Certified bond orders and charges of a seven-site cluster with 13 bonds in the Hubbard model

The seven sites have one orbital each, and the 13 bonds are 1–2–…–7, 2–5, 2–7, 3–5, 3–6, 3–7, 4–7 and 5–7. The Hamiltonian is H = −t Σ hᵢⱼ + U Σ nᵢ↑nᵢ↓, where hᵢⱼ = Σσ (c†ᵢσ cⱼσ + h.c.) hops along a bond. Here t = 1 and U = 4, so energies are in units of t.

Consider the lowest state of this finite lattice model with six electrons and total spin S = Sᶻ = 0, or the equal mixture if there are several. We bound its expectation values of 11 local operators X, such as h₁₂, n₁, n₄↑n₄↓ and S₁·S₂. A bond's order is ⟨hᵢⱼ⟩/2.

Bounds are rounded outwards (lower ones down, upper ones up, after a tiny safety margin that can shift even round values). Ratios and percentages come from the printed numbers.

The one-electron levels are −4.191, −0.836, 0, 0.753, 1 (twice) and 2.274, so six free electrons close a shell below a gap of 0.753. Site by site, the frontier orbitals are (0, 0, 0, 0.71, 0, −0.71, 0) at 0 and (0.66, −0.50, −0.10, 0.38, −0.10, 0.38, −0.10) at 0.753. A Lanczos vector of spin 0 over 1225 determinants shows that the lowest singlet has ⟨H⟩ ≤ −6.2084, against −5.6830 for the best determinant found, a correlation energy of 0.5254. So that singlet's ⟨X⟩ lies between the least and greatest values over all moments that obey its ceiling on ⟨H⟩, make ⟨A†B⟩ a positive semidefinite matrix, and have ⟨A†Z⟩ = 0 for Z = Σnᵢ − 6 and the total Sᶻ and S⁺. They are also invariant under spin rotations and the 12 permutations of the sites that preserve H. A and B run over 1, cᵢσ, nᵢ, nᵢ↑nᵢ↓, cᵢ↑cᵢ↓ and the spins Sᵢ and the families below, together with adjoints, spin-rotated images and i ↔ j.

level | added | moments | ⟨H⟩ ≥ | room under the ceiling | room/correlation energy | seconds for all X
1 | nᵢ↓cᵢ↑ on the 7 sites | 84 | −7.2281 | 1.0197 | 194% | 1.1
2 | Sᶻᵢcⱼ↑ + S⁻ᵢcⱼ↓ on the 13 bonds; Sᶻᵢcₖ↑ + S⁻ᵢcₖ↓ on the 6 pairs i, k two bonds apart | 231 | −6.3419 | 0.1335 | 25% | 3.6
3 | nᵢcⱼ↑ on the 13 bonds; c†ⱼ↓cᵢ↑cᵢ↓ on the 13 bonds; c†c and cc on all 21 pairs (the D, Q and G conditions) | 538 | −6.2446 | 0.0362 | 6.9% | 20
4 | stationarity conditions, ⟨[H, A†B]⟩ = 0, true of any eigenstate, for A and B of the form cᵢ↑ or nᵢ↓cᵢ↑ | 538 | −6.2413 | 0.0329 | 6.3% | 20

Each end of each interval on ⟨X⟩ has its own verified certificate.

X | free electrons | level 1 | level 2 | level 3 | level 4 | symmetry-averaged trial state
h₁₂ | 1.801 | [−0.30, 1.96] | [0.76, 1.64] | [0.999, 1.464] | [1.129, 1.328] | 1.256
h₂₃ | 0.487 | [−0.05, 0.97] | [0.27, 0.69] | [0.372, 0.590] | [0.425, 0.530] | 0.479
h₃₄ | 0.690 | [0.22, 0.81] | [0.46, 0.70] | [0.537, 0.658] | [0.564, 0.633] | 0.616
h₃₅ | 0.883 | [−0.01, 1.16] | [0.40, 0.85] | [0.471, 0.672] | [0.503, 0.653] | 0.520
h₁₂ − h₂₃ | 1.314 | [−0.98, 1.85] | [0.18, 1.28] | [0.463, 1.044] | [0.609, 0.900] | 0.777
n₁ | 1.020 | [0.24, 1.45] | [0.80, 1.14] | [0.895, 1.055] | [0.949, 1.004] | 0.973
n₃ | 0.442 | [0.49, 1.06] | [0.646, 0.844] | [0.713, 0.805] | [0.725, 0.789] | 0.780
n₂↑n₂↓ | 0.227 | [−0.01, 0.46] | [0.028, 0.199] | [0.0553, 0.1434] | [0.0858, 0.1108] | 0.0945
n₄↑n₄↓ | 0.457 | [−0.01, 0.26] | [0.016, 0.120] | [0.0294, 0.0790] | [0.0422, 0.0678] | 0.0460
S₁·S₂ | −0.304 | [−0.75, 0.75] | [−0.63, −0.26] | [−0.565, −0.385] | [−0.535, −0.410] | −0.483
S₃·S₅ | −0.073 | [−0.35, 0.70] | [−0.19, 0.09] | [−0.079, −0.007] | [−0.071, −0.012] | −0.027

Level 1 proves that the interaction lowers ⟨n₄↑n₄↓⟩. Level 2 proves that ⟨h₁₂⟩ > ⟨h₂₃⟩. Level 3 proves that the interaction lowers ⟨S₁·S₂⟩. Subtracting level 4's intervals of h₁₂ and h₂₃ would give [0.599, 0.903], 1.04 times as wide as bounding the difference itself. Stationarity narrows the intervals by 18% for S₃·S₅ up to 72% for n₂↑n₂↓.

A worse trial state raises the ceiling. At level 3 the interval for h₂₃ then grows like this:

ceiling raised by | room | interval | width/√room
0 | 0.0362 | [0.372, 0.590] | 1.1
0.04 | 0.0762 | [0.322, 0.637] | 1.1
0.1 | 0.1362 | [0.269, 0.687] | 1.1
0.5 | 0.5362 | [0.062, 0.867] | 1.1

From the first row to the third, the width goes as the room to the power 0.49, near the ½ expected if the least energy at fixed ⟨X⟩ is quadratic in ⟨X⟩.